# Finding the square that refutes an approximate density matrix: two Si–Si σ bonds of trisilane with its Si1–Si2 and Si2–Si3 bonds stretched to 3.00 Å

Trisilane (H₈Si₃, SMILES [SiH3][SiH2][SiH3], with its heavy atoms numbered from the left), with its Si1–Si2 and Si2–Si3 bonds stretched from 2.31 to 3.00 Å. We keep 4 electrons in 4 delocalized RHF/6-31G orbitals, named by their main parts, and freeze the other 46. Filled in the mean field: 1 = σ(Si2–Si3) + σ(Si1–Si2), 2 = σ(Si2–Si3) − σ(Si1–Si2). Empty: 3 = σ*(Si1–Si2) − σ*(Si2–Si3), 4 = σ*(Si1–Si2) + σ*(Si2–Si3).

H = Σ h_pq E_pq + ½ Σ (pq|rs) (E_pq E_rs − δ_qr E_ps), where E_pq = a†_p↑ a_q↑ + a†_p↓ a_q↓. It is defined by these rounded integrals, in units of 10 millihartree, with h_pq = h_qp and (pq|rs) = (qp|rs) = (rs|pq). Any others are zero.
h11 = −128, h22 = −112, h33 = −94, h44 = −88, h13 = 13, h24 = −8
(11|11) = 34, (11|22) = 28, (11|33) = 29, (11|44) = 28, (22|22) = 28, (22|33) = 26, (22|44) = 27, (33|33) = 27, (33|44) = 26, (44|44) = 28
(12|12) = 8, (13|13) = 7, (14|14) = 3, (23|23) = 5, (24|24) = 6, (34|34) = 5
(11|13) = −6, (11|24) = 3, (22|13) = −1, (22|24) = 1, (33|13) = −3, (33|24) = 1, (44|13) = −3, (44|24) = 4
(12|14) = −1, (12|23) = 4, (12|34) = −6, (13|24) = −5, (14|23) = −3, (14|34) = 1, (23|34) = −4

Proved bounds are rounded outwards. Means, estimates and other approximate numbers below are rounded one at a time, so a list of them can miss its exact total in the last digit, and one that shows as zero may just be small.

Several common approximations to the lowest energy E of 4 electrons aren't the energy of any state, so they can fall below E. When one does, its one- and two-electron density matrices must give a negative mean to some operator that is really nonnegative. The aim is to find a simple one, a square |A|² = A†A, since the same squares are what a rigorous lower bound would need.

## A trial state

H is small enough to diagonalize numerically, so we use the ground state and its energy to choose a short trial state, allowing up to six configurations and 20 determinants in all. For an upper bound, mix these configurations, where |2200⟩ means a†_1↑ a†_1↓ a†_2↑ a†_2↓ acting on the vacuum, and so on:
φ1 = |2200⟩
φ2 = |↑↓↑↓⟩ − |↑↓↓↑⟩ − |↓↑↑↓⟩ + |↓↑↓↑⟩
φ3 = |0220⟩
φ4 = |2002⟩
φ5 = |2020⟩
φ6 = |0202⟩
The determinant |2200⟩ has the energy −2·128 − 2·112 + 34 + 28 + 4·28 − 2·8 = −322. By the Slater–Condon rules, the lower triangle of ⟨φi|H + 322|φj⟩ is
φ1: 0
φ2: 16, 266
φ3: 7, −14, 59
φ4: 6, −14, 0, 58
φ5: 5, −18, 8, 5, 41
φ6: 3, −18, 5, 8, 0, 74
Take ψ = 50 φ1 − 4 φ2 − 6 φ3 − 5 φ4 − 6 φ5 − 2 φ6. Then ⟨ψ|H + 322|ψ⟩ = −8826 and ⟨ψ|ψ⟩ = 2665, so E ≤ −322 − 8826/2665 ≤ −325.31.

## Three approximations

For each excited configuration φk, let v be its matrix element with φ1, d its diagonal element in the matrix above, and s = ⟨φk|φk⟩. Second-order (Epstein–Nesbet) perturbation theory gives it the amplitude −v/d and lowers the energy by v²/d. Treating the excitations as independent solves each 2 × 2 problem with φ1 exactly, which lowers the energy by √((d/2s)² + v²/s) − d/2s. The coupled electron pair approximation CEPA(0) keeps the couplings between the excitations, and solves Σ_l K_kl t_l = −v_k, with K the excited configurations' block of the matrix above. Each excitation then lowers the energy by −v t. We confine all three methods to these configurations, which we picked from the single and double excitations of φ1 in the ground state.

| configuration | v | d | s | second order | independent | CEPA(0) t | −v t |
| --- | --- | --- | --- | --- | --- | --- | --- |
| φ2 | 16 | 266 | 4 | 0.96241 | 0.94887 | −0.083081 | 1.32930 |
| φ3 | 7 | 59 | 1 | 0.83051 | 0.81914 | −0.118293 | 0.82805 |
| φ4 | 6 | 58 | 1 | 0.62069 | 0.61419 | −0.1072857 | 0.64371 |
| φ5 | 5 | 41 | 1 | 0.60976 | 0.60095 | −0.12226 | 0.61130 |
| φ6 | 3 | 74 | 1 | 0.12162 | 0.12142 | −0.041158 | 0.12347 |

The energies are about −325.14 from second-order perturbation theory, −325.10 from independent excitations and −325.54 from CEPA(0). Diagonalizing gives E ≈ −325.50 (computed, not proved), so one of them is too low. Consider CEPA(0).

## Its density matrices

The linear equations make ⟨u|H − E₁|u⟩ stationary, for u = φ1 + Σ t φ and E₁ the energy of φ1, and its value is then Σ v t. So the method's energy is Σ w ⟨u|H|u⟩ for these unnormalized vectors u and weights w, with the amplitudes rounded:
u1 = φ1 − 0.083 φ2 − 0.118 φ3 − 0.107 φ4 − 0.122 φ5 − 0.041 φ6, with w = 1
u2 = φ1, with w = −0.069494
The last weight makes Σ w ⟨u|u⟩ = 1. With these rounded amplitudes, taking the means of all one- and two-electron operators by the same rule gives the energy −325.54 and the occupations (1.941, 1.920, 0.085, 0.054), after rounding. Only φ1 has a negative weight. So a square can be negative only if it is smaller on u1 than on φ1, for their lengths.

## The search

Let P_pp = a_p↓ a_p↑ and P_pq = a_q↓ a_p↑ + a_p↓ a_q↑ remove singlet pairs, let R_pq = (√2 a_q↑ a_p↑, a_q↓ a_p↑ + a_q↑ a_p↓, √2 a_q↓ a_p↓) remove a triplet pair, and let S_pq = ½ a_p† σ a_q, with σ the Pauli matrices. Write P12 for P_pq with p = 1 and q = 2, and so on, and sum a vector's square over its components. Squares of the P and R make up the D condition, those of their adjoints the Q condition, and those of the E and S the G condition. In each of the six types P, R, P†, R†, E and S, start from an operator A that annihilates φ1, and an operator B that takes φ1, or another configuration, to the same place as A takes an excited configuration. The mean of |A + cB|² is least at c = −⟨A†B⟩/⟨B†B⟩, where it is ⟨A†A⟩ − ⟨A†B⟩²/⟨B†B⟩. To find such pairs, compute these means for every A that annihilates φ1 and every B of its type that doesn't, apart from the E_pp and S_pp.

Of the 26 pairs with |⟨A†B⟩| > 0.02 and ⟨B†B⟩ > 0.1, the table has the eight with the largest ⟨A†B⟩²/⟨B†B⟩, taking at most two of each type.

| A | B | ⟨A†A⟩ | ⟨A†B⟩ | ⟨B†B⟩ | least mean |
| --- | --- | --- | --- | --- | --- |
| P33 | P22 | 0.0288 | −0.1220 | 0.9461 | 0.0131 |
| P34 | P12 | 0.0551 | 0.3320 | 1.9161 | −0.0024 |
| P12† | P34† | 0.0551 | 0.3320 | 1.9161 | −0.0024 |
| P22† | P33† | 0.02633 | −0.12200 | 0.94364 | 0.0106 |
| E13 | E31 | 0.0416 | −0.2360 | 1.8977 | 0.0123 |
| E23 | E32 | 0.0435 | −0.2440 | 1.8782 | 0.0118 |
| S13 | S31 | 0.0312 | 0.1770 | 1.4233 | 0.0092 |
| S23 | S32 | 0.0327 | 0.1830 | 1.4086 | 0.0089 |

An operator can take part in several excitations, and then it needs a partner for each. So in each type, take up to ten operators from the leading pairs, and try every set of two to four of them that has an A and a B and is connected by means above 0.02 in size. The best set is the one whose matrix of means ⟨X†Y⟩ has the lowest eigenvalue, after a penalty for each extra operator. Of the 56 sets tried, here is the best in each type, unless it has only two operators, with the lower triangle of its matrix of means.

For moving an electron:
E14: 0.0171
E23: −0.0271, 0.0435
E32: 0.1660, −0.2440, 1.8782
E41: −0.0820, 0.1660, −0.0271, 1.9046
Before rounding, its lowest eigenvalue is about −0.0028.

For moving an electron with a spin matrix:
S14: 0.0129
S23: −0.0203, 0.0327
S32: −0.1245, 0.1830, 1.4086
S41: 0.0615, −0.1245, −0.0203, 1.4284
Before rounding, its lowest eigenvalue is about −0.0021.

## A negative square

Among the best sets of each type, the most negative eigenvalue is about −0.0028, and comes from moving an electron. Rounding its eigenvector gives the square
|−0.65 E14 + E23 + 0.19 E32 − 0.11 E41|²
Its matrix elements ⟨u|·|u⟩ in u1 and u2 are about 0.00267 and 0.09640. With their weights these add up to about −0.00403, and exact arithmetic confirms that the sum is negative. In ψ, which is a real state, the same square has the mean 0.00266.

## Result

So it is proved that no state, pure or mixed, has these density matrices: they break the G condition. The lowest eigenvalues of the whole D, Q and G matrices, in these operators, are about −0.0023, −0.0023 and −0.0028. Imposing all three conditions and minimizing gives a lower bound of about −325.56 (computed, not proved), which is 0.02 below the approximate energy. So these squares rule out the method's density matrices, but this bound doesn't rule out its energy.

# The same method for 9 electrons in 6 orbitals of the methylperoxyl radical with its C–H6 bond stretched to 1.55 Å

The methylperoxyl radical (CH₃O₂, SMILES CO[O], with its heavy atoms numbered from the left), with its C–H6 bond stretched from 1.09 to 1.55 Å. Bond lengths in Å: O2–O3 1.30. We keep 9 electrons in 6 localized ROHF/6-31G orbitals of the doublet, and freeze the other 16. Filled in the mean field: 1 = sp(O2), 2 = π(O2–O3), 3 = p(O3), 4 = σ(C–H6). Half filled: 5 = p′(O3). Empty: 6 = σ*(C–H6). Only the repulsion integrals that round to at least 20 millihartree in size are kept, and the mean field of the others is included in h.

H = Σ h_pq E_pq + ½ Σ (pq|rs) (E_pq E_rs − δ_qr E_ps), where E_pq = a†_p↑ a_q↑ + a†_p↓ a_q↓. It is defined by these rounded integrals, in units of 5 millihartree, with h_pq = h_qp and (pq|rs) = (qp|rs) = (rs|pq). Any others are zero.
h11 = −916, h22 = −863, h33 = −784, h44 = −540, h55 = −785, h66 = −471, h12 = 1, h13 = 15, h14 = 4, h16 = −10, h24 = −11, h25 = 6, h26 = 32, h34 = −2, h45 = 14, h46 = −53, h56 = −25
(11|11) = 184, (11|22) = 137, (11|33) = 67, (11|44) = 48, (11|55) = 77, (11|66) = 52, (22|22) = 139, (22|33) = 79, (22|44) = 52, (22|55) = 90, (22|66) = 55, (33|33) = 161, (33|44) = 42, (33|55) = 139, (33|66) = 42, (44|44) = 109, (44|55) = 42, (44|66) = 107, (55|55) = 148, (55|66) = 43, (66|66) = 112
(12|12) = 18, (25|25) = 19, (35|35) = 7, (46|46) = 32
(11|16) = 8, (11|25) = −27, (11|26) = −13, (11|46) = 10, (11|56) = 6, (22|16) = 4, (22|25) = −21, (22|26) = −12, (22|46) = 10, (22|56) = 6, (33|25) = 24, (33|45) = −4, (33|46) = 4, (33|56) = 5, (44|16) = −4, (44|25) = −4, (44|26) = 5, (44|56) = −4, (55|25) = 23, (55|26) = −4, (55|45) = −5, (55|46) = 4, (55|56) = 5, (66|25) = −5, (66|26) = 5, (66|56) = −4
(12|15) = −7

Several common approximations to the lowest energy E of 9 electrons aren't the energy of any state, so they can fall below E.

## A trial state

H is small enough to diagonalize numerically, so we use the ground state and its energy to choose a short trial state, allowing up to six configurations and 20 determinants in all. For an upper bound, mix these configurations, where |2222↑0⟩ means a†_1↑ a†_1↓ a†_2↑ a†_2↓ a†_3↑ a†_3↓ a†_4↑ a†_4↓ a†_5↑ acting on the vacuum, and so on:
φ1 = |2222↑0⟩
φ2 = |2220↑2⟩
φ3 = |↑222↑↓⟩ − |↓222↑↑⟩
φ4 = |2↑2↓↑2⟩ − |2↓2↑↑2⟩
The determinant |2222↑0⟩ has the energy −2·916 − 2·863 − 2·784 − 2·540 − 785 + 184 + 139 + 161 + 109 + 4·137 + 4·67 + 4·48 + 2·77 + 4·79 + 4·52 + 2·90 + 4·42 + 2·139 + 2·42 − 2·18 − 19 − 7 = −4064. By the Slater–Condon rules, the lower triangle of ⟨φi|H + 4064|φj⟩ is
φ1: 0
φ2: 32, 171
φ3: 4, 0, 338
φ4: 0, −22, 0, 413
Take ψ = 100 φ1 − 18 φ2 − φ3 − φ4. Then ⟨ψ|H + 4064|ψ⟩ = −60637 and ⟨ψ|ψ⟩ = 10328, so E ≤ −4064 − 60637/10328 ≤ −4069.87.

## Three approximations

| configuration | v | d | s | second order | independent | CEPA(0) t | −v t |
| --- | --- | --- | --- | --- | --- | --- | --- |
| φ2 | 32 | 171 | 1 | 5.99 | 5.79 | −0.1884 | 6.03 |
| φ3 | 4 | 338 | 2 | 0.05 | 0.05 | −0.012 | 0.05 |
| φ4 | 0 | 413 | 2 | 0.00 | 0.00 | −0.010 | 0.00 |

The energies are about −4070.04 from second-order perturbation theory, −4069.84 from independent excitations and −4070.08 from CEPA(0). Diagonalizing gives E ≈ −4069.95 (computed, not proved), so two of them are too low. Consider second-order perturbation theory.

## Its density matrices

For u = φ1 + t φk, and E₁ the energy of φ1, ⟨u|H − E₁|u⟩ is 2tv + t²d, which is −v²/d at t = −v/d. So the method's energy is Σ w ⟨u|H|u⟩ for these unnormalized vectors u and weights w, with the amplitudes rounded:
u1 = φ1 − 0.187 φ2, with w = 1
u2 = φ1 − 0.012 φ3, with w = 1
u3 = φ1, with w = −1.035257
With these rounded amplitudes, taking the means of all one- and two-electron operators by the same rule gives the energy −4070.04 and the occupations (2.000, 2.000, 2.000, 1.930, 1.000, 0.070), after rounding. Only φ1 has a negative weight. So a square can be negative only if it is smaller on the other vectors, taken together, than on φ1, for their lengths.

## The search

Of the 17 pairs with |⟨A†B⟩| > 0.02 and ⟨B†B⟩ > 0.1, the table has the eight with the largest ⟨A†B⟩²/⟨B†B⟩, taking at most two of each type.

| A | B | ⟨A†A⟩ | ⟨A†B⟩ | ⟨B†B⟩ | least mean |
| --- | --- | --- | --- | --- | --- |
| P16 | P11 | 0.0705 | 0.0240 | 0.9997 | 0.0699 |
| P66 | P44 | 0.03497 | −0.18700 | 0.96503 | −0.0013 |
| R26 | R12 | 0.2107 | −0.0720 | 5.9991 | 0.2098 |
| R46 | R14 | 0.0009 | −0.0720 | 5.7893 | 0.0000 |
| P16† | P66† | 0.0006 | −0.0240 | 0.9647 | 0.0000 |
| P44† | P66† | 0.03497 | −0.18700 | 0.96474 | −0.0013 |
| E46 | E64 | 0.06994 | −0.37400 | 1.92977 | −0.0025 |
| S46 | S64 | 0.0525 | 0.2805 | 1.4473 | −0.0019 |

Of the 19 sets tried, here is the best in each type, unless it has only two operators, with the lower triangle of its matrix of means.

For adding a singlet pair:
P44†: 0.0350
P16†: 0.0000, 0.0006
P66†: −0.1870, −0.0240, 0.9647
Before rounding, its lowest eigenvalue is about −0.0052.

For moving an electron:
E14: 0.0003
E46: 0.0000, 0.0699
E64: −0.0240, −0.3740, 1.9298
Before rounding, its lowest eigenvalue is about −0.0059.

## A negative square

Among the best sets of each type, the most negative eigenvalue is about −0.0059, and comes from moving an electron. Rounding its eigenvector gives the square
|0.78 E14 + E46 + 0.2 E64|²
Its matrix elements ⟨u|·|u⟩ in u1, u2 and u3 are about 0.00034, 0.07270 and 0.08000. With their weights these add up to about −0.00978, and exact arithmetic confirms that the sum is negative. In ψ, which is a real state, the same square has the mean 0.00049.

## Result

So it is proved that no state, pure or mixed, has these density matrices: they break the G condition. The lowest eigenvalues of the whole D, Q and G matrices, in these operators, are about −0.0012, −0.0052 and −0.0059. Imposing all three conditions and minimizing gives a lower bound of about −4069.98 (computed, not proved), which rules out the approximate energy too, by 0.06.

# The same method for 9 electrons in 6 orbitals of the methylperoxyl radical with its C–H6 bond stretched to 2.25 Å

The methylperoxyl radical (CH₃O₂, SMILES CO[O], with its heavy atoms numbered from the left), with its C–H6 bond stretched from 1.09 to 2.25 Å. We keep 9 electrons in 6 localized ROHF/6-31G orbitals of the doublet, and freeze the other 16. Filled in the mean field: 1 = sp(O2), 2 = p(O2), 3 = p(O3), 4 = σ(C–H6). Half filled: 5 = p′(O3). Empty: 6 = σ*(C–H6). Only the repulsion integrals that round to at least 30 millihartree in size are kept, and the mean field of the others is included in h.

H = Σ h_pq E_pq + ½ Σ (pq|rs) (E_pq E_rs − δ_qr E_ps), where E_pq = a†_p↑ a_q↑ + a†_p↓ a_q↓. It is defined by these rounded integrals, in units of 5 millihartree, with h_pq = h_qp and (pq|rs) = (qp|rs) = (rs|pq). Any others are zero.
h11 = −908, h22 = −852, h33 = −780, h44 = −461, h55 = −778, h66 = −470, h13 = 15, h14 = 6, h15 = 1, h16 = −25, h23 = 1, h24 = −11, h25 = −5, h26 = 50, h34 = −1, h45 = 20, h46 = −69, h56 = −45
(11|11) = 184, (11|22) = 136, (11|33) = 66, (11|44) = 43, (11|55) = 75, (11|66) = 53, (22|22) = 138, (22|33) = 78, (22|44) = 47, (22|55) = 88, (22|66) = 56, (33|33) = 162, (33|44) = 38, (33|55) = 139, (33|66) = 41, (44|44) = 87, (44|55) = 39, (44|66) = 88, (55|55) = 148, (55|66) = 43, (66|66) = 95
(12|12) = 18, (25|25) = 17, (35|35) = 7, (46|46) = 33
(11|16) = 12, (11|25) = −26, (11|26) = −17, (11|46) = 13, (11|56) = 8, (22|16) = 6, (22|25) = −20, (22|26) = −16, (22|46) = 13, (22|56) = 8, (33|25) = 23, (33|45) = −6, (33|46) = 6, (33|56) = 7, (55|25) = 23, (55|45) = −7, (55|46) = 6, (55|56) = 8, (66|25) = −6
(12|15) = −7

Several common approximations to the lowest energy E of 9 electrons aren't the energy of any state, so they can fall below E.

## A trial state

H is small enough to diagonalize numerically, so we use the ground state and its energy to choose a short trial state, allowing up to six configurations and 20 determinants in all. For an upper bound, mix these configurations, where |2222↑0⟩ means a†_1↑ a†_1↓ a†_2↑ a†_2↓ a†_3↑ a†_3↓ a†_4↑ a†_4↓ a†_5↑ acting on the vacuum, and so on:
φ1 = |2222↑0⟩
φ2 = |2220↑2⟩
φ3 = |2↑2↓↑2⟩ − |2↓2↑↑2⟩
φ4 = |222↑02⟩
φ5 = |22202↑⟩
φ6 = |↑22↓↑2⟩ − |↓22↑↑2⟩
The determinant |2222↑0⟩ has the energy −2·908 − 2·852 − 2·780 − 2·461 − 778 + 184 + 138 + 162 + 87 + 4·136 + 4·66 + 4·43 + 2·75 + 4·78 + 4·47 + 2·88 + 4·38 + 2·139 + 2·39 − 2·18 − 17 − 7 = −3955. By the Slater–Condon rules, the lower triangle of ⟨φi|H + 3955|φj⟩ is
φ1: 0
φ2: 33, 86
φ3: 0, −22, 257
φ4: 0, 8, 36, 136
φ5: 0, −9, 0, 0, 111
φ6: 0, 12, 0, −1, 0, 354
Take ψ = 100 φ1 − 35 φ2 − 3 φ3 + 3 φ4 − 3 φ5 + φ6. Then ⟨ψ|H + 3955|ψ⟩ = −130444 and ⟨ψ|ψ⟩ = 11263, so E ≤ −3955 − 130444/11263 ≤ −3966.58.

## Three approximations

| configuration | v | d | s | second order | independent | CEPA(0) t | −v t |
| --- | --- | --- | --- | --- | --- | --- | --- |
| φ2 | 33 | 86 | 1 | 12.66 | 11.20 | −0.402 | 13.27 |
| φ3 | 0 | 257 | 2 | 0.00 | 0.00 | −0.039 | 0.00 |
| φ4 | 0 | 136 | 1 | 0.00 | 0.00 | 0.034 | 0.00 |
| φ5 | 0 | 111 | 1 | 0.00 | 0.00 | −0.033 | 0.00 |
| φ6 | 0 | 354 | 2 | 0.00 | 0.00 | 0.014 | 0.00 |

The energies are about −3967.66 from second-order perturbation theory, −3966.20 from independent excitations and −3968.27 from CEPA(0). Diagonalizing gives E ≈ −3966.83 (computed, not proved), so two of them are too low. Consider second-order perturbation theory.

## Its density matrices

For u = φ1 + t φk, and E₁ the energy of φ1, ⟨u|H − E₁|u⟩ is 2tv + t²d, which is −v²/d at t = −v/d. So the method's energy is Σ w ⟨u|H|u⟩ for these unnormalized vectors u and weights w, with the amplitudes rounded:
u1 = φ1 − 0.384 φ2, with w = 1
u2 = φ1, with w = −0.147456
With these rounded amplitudes, taking the means of all one- and two-electron operators by the same rule gives the energy −3967.66 and the occupations (2.000, 2.000, 2.000, 1.705, 1.000, 0.295), after rounding. Only φ1 has a negative weight. So a square can be negative only if it is smaller on u1 than on φ1, for their lengths.

## The search

The table has all four pairs with |⟨A†B⟩| > 0.02 and ⟨B†B⟩ > 0.1.

| A | B | ⟨A†A⟩ | ⟨A†B⟩ | ⟨B†B⟩ | least mean |
| --- | --- | --- | --- | --- | --- |
| P66 | P44 | 0.1475 | −0.3840 | 0.8525 | −0.0255 |
| P44† | P66† | 0.1475 | −0.3840 | 0.8525 | −0.0255 |
| E46 | E64 | 0.2949 | −0.7680 | 1.7051 | −0.0510 |
| S46 | S64 | 0.22118 | 0.57600 | 1.27882 | −0.0383 |

Of the four sets tried, the best in each type has only two operators.

## A negative square

Among the best sets of each type, the most negative eigenvalue is about −0.0426, and comes from moving an electron. Rounding its eigenvector gives the square
|E46 + 0.44 E64|²
Its matrix elements ⟨u|·|u⟩ in u1 and u2 are about 0.00627 and 0.38720. With their weights these add up to about −0.05082, and exact arithmetic confirms that the sum is negative. In ψ, which is a real state, the same square has the mean 0.01776.

## Result

So it is proved that no state, pure or mixed, has these density matrices: they break the G condition. The lowest eigenvalues of the whole D, Q and G matrices, in these operators, are about −0.0213, −0.0213 and −0.0426. Imposing all three conditions and minimizing gives a lower bound of about −3967.15 (computed, not proved), which rules out the approximate energy too, by 0.51.

# The same method for 9 electrons in 6 orbitals of the methylperoxyl radical with its C–H6 bond stretched to 2.80 Å

The methylperoxyl radical (CH₃O₂, SMILES CO[O], with its heavy atoms numbered from the left), with its C–H6 bond stretched from 1.09 to 2.80 Å. We keep 9 electrons in 6 localized ROHF/6-31G orbitals of the doublet, and freeze the other 16. Filled in the mean field: 1 = sp(O2), 2 = p(O2), 3 = p(O3), 4 = σ(C–H6). Half filled: 5 = p′(O3). Empty: 6 = σ*(C–H6). Only the repulsion integrals that round to at least 30 millihartree in size are kept, and the mean field of the others is included in h.

H = Σ h_pq E_pq + ½ Σ (pq|rs) (E_pq E_rs − δ_qr E_ps), where E_pq = a†_p↑ a_q↑ + a†_p↓ a_q↓. It is defined by these rounded integrals, in units of 5 millihartree, with h_pq = h_qp and (pq|rs) = (qp|rs) = (rs|pq). Any others are zero.
h11 = −904, h22 = −845, h33 = −776, h44 = −424, h55 = −773, h66 = −464, h13 = 15, h14 = 7, h15 = 1, h16 = −28, h23 = 1, h24 = −10, h25 = −7, h26 = 62, h34 = −1, h45 = 25, h46 = −80, h56 = −54
(11|11) = 184, (11|22) = 136, (11|33) = 66, (11|44) = 41, (11|55) = 74, (11|66) = 53, (22|22) = 137, (22|33) = 77, (22|44) = 44, (22|55) = 86, (22|66) = 56, (33|33) = 162, (33|44) = 36, (33|55) = 139, (33|66) = 40, (44|44) = 78, (44|55) = 37, (44|66) = 80, (55|55) = 148, (55|66) = 42, (66|66) = 87
(12|12) = 18, (25|25) = 17, (35|35) = 7, (46|46) = 35
(11|16) = 14, (11|25) = −25, (11|26) = −19, (11|46) = 14, (11|56) = 9, (22|16) = 7, (22|25) = −20, (22|26) = −18, (22|46) = 15, (22|56) = 9, (33|25) = 23, (33|45) = −8, (33|46) = 7, (33|56) = 8, (55|25) = 23, (55|26) = −6, (55|45) = −9, (55|46) = 7, (55|56) = 9, (66|25) = −6
(12|15) = −7

Several common approximations to the lowest energy E of 9 electrons aren't the energy of any state, so they can fall below E.

## A trial state

H is small enough to diagonalize numerically, so we use the ground state and its energy to choose a short trial state, allowing up to six configurations and 20 determinants in all. For an upper bound, mix these configurations, where |2222↑0⟩ means a†_1↑ a†_1↓ a†_2↑ a†_2↓ a†_3↑ a†_3↓ a†_4↑ a†_4↓ a†_5↑ acting on the vacuum, and so on:
φ1 = |2222↑0⟩
φ2 = |2220↑2⟩
φ3 = |2↑2↓↑2⟩ − |2↓2↑↑2⟩
φ4 = |222↑02⟩
φ5 = |↑22↓↑2⟩ − |↓22↑↑2⟩
φ6 = |22202↑⟩
The determinant |2222↑0⟩ has the energy −2·904 − 2·845 − 2·776 − 2·424 − 773 + 184 + 137 + 162 + 78 + 4·136 + 4·66 + 4·41 + 2·74 + 4·77 + 4·44 + 2·86 + 4·36 + 2·139 + 2·37 − 2·18 − 17 − 7 = −3898. By the Slater–Condon rules, the lower triangle of ⟨φi|H + 3898|φj⟩ is
φ1: 0
φ2: 35, 51
φ3: 0, −20, 195
φ4: 0, 9, 36, 109
φ5: 0, 14, 0, −1, 288
φ6: 0, −7, 0, 0, 0, 79
Take ψ = 50 φ1 − 27 φ2 − 3 φ3 + 3 φ4 + φ5 − 2 φ6. Then ⟨ψ|H + 3898|ψ⟩ = −60845 and ⟨ψ|ψ⟩ = 3262, so E ≤ −3898 − 60845/3262 ≤ −3916.65.

## Three approximations

| configuration | v | d | s | second order | independent | CEPA(0) t | −v t |
| --- | --- | --- | --- | --- | --- | --- | --- |
| φ2 | 35 | 51 | 1 | 24.02 | 17.80 | −0.7598 | 26.59 |
| φ3 | 0 | 195 | 2 | 0.00 | 0.00 | −0.095 | 0.00 |
| φ4 | 0 | 109 | 1 | 0.00 | 0.00 | 0.095 | 0.00 |
| φ5 | 0 | 288 | 2 | 0.00 | 0.00 | 0.037 | 0.00 |
| φ6 | 0 | 79 | 1 | 0.00 | 0.00 | −0.067 | 0.00 |

The energies are about −3922.02 from second-order perturbation theory, −3915.80 from independent excitations and −3924.59 from CEPA(0). Diagonalizing gives E ≈ −3917.13 (computed, not proved), so two of them are too low. Consider second-order perturbation theory.

## Its density matrices

For u = φ1 + t φk, and E₁ the energy of φ1, ⟨u|H − E₁|u⟩ is 2tv + t²d, which is −v²/d at t = −v/d. So the method's energy is Σ w ⟨u|H|u⟩ for these unnormalized vectors u and weights w, with the amplitudes rounded:
u1 = φ1 − 0.686 φ2, with w = 1
u2 = φ1, with w = −0.470596
With these rounded amplitudes, taking the means of all one- and two-electron operators by the same rule gives the energy −3922.02 and the occupations (2.000, 2.000, 2.000, 1.059, 1.000, 0.941), after rounding. Only φ1 has a negative weight. So a square can be negative only if it is smaller on u1 than on φ1, for their lengths.

## The search

The table has all four pairs with |⟨A†B⟩| > 0.02 and ⟨B†B⟩ > 0.1.

| A | B | ⟨A†A⟩ | ⟨A†B⟩ | ⟨B†B⟩ | least mean |
| --- | --- | --- | --- | --- | --- |
| P66 | P44 | 0.4706 | −0.6860 | 0.5294 | −0.4183 |
| P44† | P66† | 0.4706 | −0.6860 | 0.5294 | −0.4183 |
| E46 | E64 | 0.9412 | −1.3720 | 1.0588 | −0.8366 |
| S46 | S64 | 0.7059 | 1.0290 | 0.7941 | −0.6275 |

Of the four sets tried, the best in each type has only two operators.

## A negative square

Among the best sets of each type, the most negative eigenvalue is about −0.3733, and comes from moving an electron. Rounding its eigenvector gives the square
|E46 + 0.96 E64|²
Its matrix elements ⟨u|·|u⟩ in u1 and u2 are about 0.15015 and 1.84320. With their weights these add up to about −0.71725, and exact arithmetic confirms that the sum is negative. In ψ, which is a real state, the same square has the mean 0.28050.

## Result

So it is proved that no state, pure or mixed, has these density matrices: they break the G condition. The lowest eigenvalues of the whole D, Q and G matrices, in these operators, are about −0.1866, −0.1866 and −0.3733. Imposing all three conditions and minimizing gives a lower bound of about −3918.23 (computed, not proved), which rules out the approximate energy too, by 3.79.